Proving the ground-state spin of a seven-site cluster with 15 bonds as the repulsion varies

The seven sites have one orbital each, and the 15 bonds are 1–2–…–7, 1–4, 1–6, 2–4, 2–5, 2–6, 2–7, 3–6, 4–6 and 4–7. The Hamiltonian is H = −t Σ hᵢⱼ + U Σ nᵢ↑nᵢ↓, where hᵢⱼ = Σσ (c†ᵢσ cⱼσ + h.c.) hops along a bond. Here t = 1, so energies are in units of t.

E(S) is the finite model's lowest energy with nine electrons and total spin S. Which spin is lowest at each point of 1.5 ≤ U ≤ 8?

Lower bounds are rounded down, intervals where the spin is proved are rounded inwards, and those that contain a crossing outwards. Percentages come from the printed intervals.

The one-electron levels are −4.606, 0 (three times), 1 (twice) and 2.606, so nine free electrons leave an open shell, with one in the two orbitals at 1. Values on a grid prove nothing in between, but each E is a minimum of functions linear in U, and so is concave. It therefore lies above the chord through any two lower bounds, between their points, and below the straight line ⟨H(U)⟩ of any one trial state, whose slope is that state's number of doubly occupied sites. The lower bounds below come from verified Cholesky factorizations (the numbers of multiplets are 490 for S = 1/2 and 224 for S = 3/2; 0.7 s in all), and the lines from the lowest state at each point, rounded upwards.

U | E(1/2) ≥ | line above E(1/2) | E(3/2) ≥ | line above E(3/2) | other spins ≥
1.5 | −3.5691 | −8.0898 + 3.0139U | −3.5156 | −7.092 + 2.3844U | −1.6056
2 | −2.3511 | −7.0224 + 2.3357U | −2.3354 | −7.0096 + 2.3372U | −0.6056
2.5 | −1.1924 | −6.9421 + 2.3U | −1.1776 | −6.915 + 2.295U | 0.3944
3 | −0.0504 | −6.8566 + 2.2688U | −0.0396 | −6.8137 + 2.2581U | 1.3944
3.5 | 1.0770 | −6.7682 + 2.2416U | 1.0813 | −6.71 + 2.2262U | 2.3944
4 | 2.1917 | −6.6789 + 2.2177U | 2.1873 | −6.6073 + 2.1987U | 3.3944
5 | 4.3888 | −6.5027 + 2.1784U | 4.3631 | −6.4127 + 2.1552U | 5.3944
8 | 10.8005 | −6.0379 + 2.1049U | 10.7030 | −5.9532 + 2.0821U | 11.3944

The lines above E(3/2) from U = 5 and 8 meet at U ≈ 6.2859, at a height of 7.1347. The nearest rival chord, under E(1/2), is at 7.1371 there and clears both ends too, so S = 3/2 on that whole interval. Between U = 3.5 and 4, the chord under E(3/2) minus the line −6.7682 + 2.2416U above E(1/2) goes from 0.0039 to −0.0109, which gives S = 1/2 from 3.5 up to 3.63. Between U = 4 and 3.5, the chord under E(1/2) minus the line −6.6073 + 2.1987U above E(3/2) goes from 0.0042 to −0.01115, which gives S = 3/2 from 4 down to 3.87. The points were chosen one at a time, each near the middle of a stretch that was still open, skipping any where the two lowest E(S) nearly tie numerically at both ends. Using every interval's chords and the lines from its two ends, they decide this much:

point added | proved | share of the range left open
1.5 and 8 | S = 1/2 on (1.5, 1.56); S = 3/2 on (7.25, 8) | 88%
4 | S = 1/2 on (1.5, 1.57); S = 3/2 on (3.97, 4.09) and (6.62, 8) | 76%
5 | S = 1/2 on (1.5, 1.57); S = 3/2 on (3.97, 8) | 37%
3 | S = 1/2 on (1.5, 1.57) and (2.79, 3.25); S = 3/2 on (3.91, 8) | 29%
2 | S = 1/2 on (1.5, 2.39) and (2.61, 3.25); S = 3/2 on (3.91, 8) | 14%
3.5 | S = 1/2 on (1.5, 2.39) and (2.61, 3.63); S = 3/2 on (3.87, 8) | 7.1%
2.5 | S = 1/2 on (1.5, 3.63); S = 3/2 on (3.87, 8) | 3.7%

The doublet and the quartet cross somewhere in 3.63 ≤ U ≤ 3.87. At U = 3.5 their lines' slopes are 2.2416 and 2.2262, so raising U favours the quartet.